Moment bounds for ions of spin 1/2 and 3/2 joined by a ligand at 100°

The cluster has six orbitals and eight electrons, with model parameters in eV:
- ion A: orbital d₁ at ε = −2; U = 4
- ligand L: orbitals x and y at ε = −6; U = 4, J = 1.2
- ion B: orbitals d₁, d₂ and d₃ at ε = −6.8; U = 4, J = 0.8
Each atom has Σ εᵢnᵢ + U Σ nᵢ↑nᵢ↓, plus Kanamori's (U − 5J/2)nᵢnⱼ − 2J Sᵢ·Sⱼ + J(c†ᵢ↑c†ᵢ↓cⱼ↓cⱼ↑ + h.c.) for each pair of its orbitals. The hopping −t Σσ (c†ᵢσ cⱼσ + h.c.) has t = 0.92 for A(d₁)–L(x); t = −0.92 for B(d₁)–L(x); t = 0.77 for A(d₁)–L(y) and B(d₁)–L(y); t = 0.1 for A(d₁)–B(d₁).

E(S) is this finite model's lowest energy with total spin S, measured from −29.6 eV, the rounded minimum without hopping. Do high-degree operators on single atoms or bilinears between atoms give the better lower bound?

Bounds are rounded outwards (lower ones down, upper ones up). Gaps and percentages come from the printed numbers, and those marked ≤ are rounded up.

Writing n(s) for n electrons with spin s, the interacting atoms have these lowest energies at and near their fillings:
- A: 0(0) at 0; 1(1/2) at −2; 2(0) at 0
- L: 2(0) at −9.2; 2(1) at −11.6; 3(1/2) at −12; 4(0) at −12
- B: 2(0) at −10.4; 2(1) at −12; 3(1/2) at −13.2; 3(3/2) at −15.6; 4(0) at −12; 4(1) at −13.6

Without hopping, a lowest state has 1(1/2) on A, 4(0) on L and 3(3/2) on B, at −2 − 12 − 15.6. With it, numerical eigenvectors give E(0) ≤ 0.1345, E(1) ≤ −1.10342 and E(2) ≤ −1.10522. For certified lower bounds we minimize ⟨H⟩ over symmetric moments that make ⟨X†Y⟩ positive semidefinite for X and Y in one list for the whole cluster, in a state annihilated by Σnᵢ − 8, by the total Sᶻ − S and S⁺, and by operators that lead to an impossible sector. The list always has 1, c, c† and the bilinears within each atom.

One route adds the bilinears between atoms, which gives the D, Q and G conditions. The other makes each interacting atom's density matrix positive, and adds the spin-½ parts of its cubic operators c†cc and quintic ones c†c†ccc, with adjoints, in which just one orbital, a hopping one, appears an odd number of times. For example, with L's orbitals numbered in order, the commutator of c₁↑ with that atom's energy is −6c₁↑ + 4n₁↓c₁↑ + 0.4n₂↑c₁↑ + 1.6n₂↓c₁↑ − 1.2S⁻₂c₁↓ + 1.2c†₁↓c₂↓c₂↑. Spin dressing adds Sᶻc↑ + S⁻c↓, with an ion's spin and another atom's hopping electron.

constraints | moments for each S | seconds | E(1) ≥ | E(2) ≥ | gap/|E(1)|
atomic density matrices | 165, 165 | 0.4 | −1.581 | −1.1171 | 43%
those + cubic | 315, 315 | 1.3 | −1.250 | −1.10523 | 13%
those + cubic + quintic | 827, 827 | 8.2 | −1.233 | −1.10523 | 12%
DQG | 278, 278 | 0.6 | −1.10344 | −1.10523 | ≤0.01%
DQG + atomic density matrices | 323, 323 | 1.5 | −1.10344 | −1.10523 | ≤0.01%
both routes | 923, 923 | 11 | −1.10343 | −1.10523 | ≤0.01%
both + spin dressing | 1227, 1227 | 29 | −1.10343 | −1.10523 | ≤0.01%

For the triplet, which hopping takes down to −1.10 eV, DQG ends within 0.02 meV, while the atomic route leaves 129.58 meV. The trial states put the triplet 1.8 meV above the quintet, and the table proves at least 1.79 meV. These are some uncertified optimal moments for S = 1, each rounded on its own, where a hop is Σσ (c†c + h.c.).

mean of | first row | with cubic | DQG | last row | trial state, symmetrized
electrons in A(d₁) | 1.000 | 1.093 | 1.160 | 1.160 | 1.160
electrons in L(x) | 1.552 | 1.734 | 1.790 | 1.790 | 1.790
electrons in L(y) | 1.817 | 1.827 | 1.885 | 1.885 | 1.885
electrons in B(d₁) | 1.000 | 1.134 | 1.165 | 1.165 | 1.165
electrons in B(d₂) | 1.316 | 1.106 | 1.000 | 1.000 | 1.000
spin squared on A | 0.750 | 0.677 | 0.626 | 0.626 | 0.626
spin squared on B | 2.627 | 3.131 | 3.456 | 3.456 | 3.456
hop A(d₁)–L(x) | 1.132 | 0.763 | 0.631 | 0.631 | 0.631
hop A(d₁)–L(y) | 0.487 | 0.546 | 0.407 | 0.407 | 0.407
hop A(d₁)–B(d₁) | 0.776 | 0.228 | 0.234 | 0.234 | 0.234
hop L(x)–B(d₁) | −1.099 | −0.694 | −0.625 | −0.625 | −0.625
spin product of A and B | −0.659 | −0.836 | −0.981 | −0.981 | −0.981

Scaling every hopping changes the comparison as follows, leaving out S = 2 (within 1 meV throughout).

S | factor | E(S) ≤ | with cubic | gap | DQG | gap
1 | 0.25 | −0.088151 | −0.0898 | 1.9% | −0.088152 | ≤0.01%
1 | 0.5 | −0.32986 | −0.3466 | 5.1% | −0.32987 | ≤0.01%
1 | 2 | −3.16474 | −3.727 | 18% | −3.16490 | ≤0.01%
1 | 4 | −9.85264 | −10.102 | 2.5% | −9.85340 | ≤0.01%